Three biased qubits on a triangle with Heisenberg exchange, and one mode with transverse coupling

With Pauli matrices X, Y, Z and an untruncated oscillator a, in units of a's quantum,
H = 0.25(X₁ + X₂ + X₃) + Z₁ + Z₂ + Z₃ + 0.25(X₁X₂ + Y₁Y₂ + Z₁Z₂ + X₁X₃ + Y₁Y₃ + Z₁Z₃ + X₂X₃ + Y₂Y₃ + Z₂Z₃) + a†a + 0.5(X₁ − X₃)(a + a†).
Bound the ground energy E from below, by sums of squares and by constraints on the ground state's moments.

Bounds are rounded outwards (lower ones down, upper ones up). Gaps and percentages come from the printed numbers, unless stated otherwise.

H is real and commutes with the relabelling (3 → 1, 1 → 3, a → −a). A Ritz state with up to 10 quanta gives E ≤ −2.79739371, which is S ≈ 0.455 below the uncoupled level at −2.342. Dropping the square A†A with A = 0.5(X₁ − X₃) + a leaves −0.5 + 0.25(X₁ + X₂ + X₃) + Z₁ + Z₂ + Z₃ + 0.25(X₁X₂ + Y₁Y₂ + Z₁Z₂ + Y₁Y₃ + Z₁Z₃ + X₂X₃ + Y₂Y₃ + Z₂Z₃) + 0.75X₁X₃, so E ≥ −2.9066, a gap of 0.24 S.

Any other squares A†A may be dropped too, if what remains acts on the qubits alone. Letting A combine a, a† and qubit operators of the same symmetry gives −2.8108, closing 88% of that gap. Further terms in A, the best pair first, with the runners-up in brackets:
X₁Z₂X₃a and X₁Z₂X₃a†: −2.8024, 95% closed (in their place, the pair with X₁X₃a would reach about −2.8024 and that with Z₁Z₃a −2.8070).
iY₁Y₂Y₃a and iY₁Y₂Y₃a†: −2.7988, 99% closed (in their place, the pair with Z₁X₂Z₃a would reach about −2.7988 and that with Y₁Y₃a −2.7988).

Allowing every A that is linear in the oscillator is the same as minimizing ⟨H⟩ over moments of degree 2 with all ⟨A†A⟩ ≥ 0, and gives −2.79792. An eigenstate also has ⟨[H, O]⟩ = 0, which that optimum violates. Of the most violated cases, these four gain most, with shares from unrounded bounds:
[H, X₁a] = −0.5 + 0.5X₁X₃ − X₁a + 2iY₁a + 0.5i(Y₁Z₂a − Z₁Y₂a + Y₁Z₃a − Z₁Y₃a) has the mean 0.0036. Imposed alone, it closes 1.9% of what is left.
[H, X₁Z₂a] = −0.5Z₂ + 0.5X₁Z₂X₃ + 0.5i(Y₁a − Y₂a) − 0.5iX₁Y₂a − X₁Z₂a + 2iY₁Z₂a + 0.5i(X₁X₂Y₃a − X₁Y₂X₃a + Y₁Z₂Z₃a − Z₁Z₂Y₃a) has the mean −0.0037. Imposed alone, it closes 1.9% of what is left.
[H, X₁X₃a²] = X₁a − X₃a − 2X₁X₃a² + 2i(X₁Y₃a² + Y₁X₃a²) − 0.5i(X₁Y₂Z₃a² − X₁Z₂Y₃a² − Y₁Z₂X₃a² + Z₁Y₂X₃a²) has the mean −0.0084. Imposed alone, it closes 1.1% of what is left.
[H, X₁Z₂X₃a²] = X₁Z₂a − Z₂X₃a − 0.5i(X₁Y₂a² − X₁Y₃a² − Y₁X₃a² + Y₂X₃a²) − 0.5iX₁Y₂X₃a² − 2X₁Z₂X₃a² + 2i(X₁Z₂Y₃a² + Y₁Z₂X₃a²) has the mean 0.0066. Imposed alone, it closes under 1% of what is left.
A ground state has ⟨O†[H, O]⟩ ≥ 0 as well, since O cannot lower its energy. One case limits the fourth moment:
O = a²: ⟨X₁a†²a − X₃a†²a + 2a†²a²⟩ ≤ 0.

In the table O runs over the products whose commutator fits the degree, and ⟨Oᵢ†[H, Oⱼ]⟩ is a positive matrix. A row keeps the bound from a subset of its constraints if that came out higher.
constraints | moments | lower bound | gap/S | time
degree 2: squares | 111 | −2.79792 | 0.0012 | 40 ms
and [H, O] | 111 | −2.79739374 | 6.6e-8 | 50 ms
and O†[H, O] | 111 | −2.79739374* | 6.6e-8 | 0.8 s
degree 4: squares alone | 263 | −2.79792 | 0.0012 | 0.4 s
and O†[H, O] for O = a² | 263 | −2.797417 | 5.1e-5 | 0.2 s
and [H, O] | 263 | −2.79739374 | 6.6e-8 | 0.3 s
and O†[H, O] | 263 | −2.79739374* | 6.6e-8 | 10 s
*Proved, but the solver was too inaccurate to tell whether these constraints give more.
Squares of degree 4 alone gain nothing, as their quartic terms cannot cancel. The solver's residuals are bounded with the ground state's ‖aᵏψ‖ ≤ 1, which follows from taking those powers for O. Maximizing ⟨H⟩ under the last row's constraints gives E ≤ −2.797341 with no trial state.

With ⟨H⟩ held below the Ritz bound, the sixth row encloses these moments of the equal mixture of ground states:
moment | first row's optimum (uncertified) | proved
⟨X₁⟩ | −0.076 | [−0.0757, −0.0756]
⟨Z₁⟩ | −0.648 | [−0.6493, −0.6492]
⟨X₂⟩ | −0.314 | [−0.3145, −0.3143]
⟨Z₂⟩ | −0.947 | [−0.9474, −0.9473]
⟨X₁X₂⟩ | 0.047 | [0.0467, 0.0468]
⟨Y₁Y₂⟩ | −0.035 | [−0.0352, −0.0351]
⟨Z₁Z₂⟩ | 0.611 | [0.6117, 0.6118]
⟨X₁X₃⟩ | −0.514 | [−0.5141, −0.5139]
⟨Y₁Y₃⟩ | −0.048 | [−0.0470, −0.0469]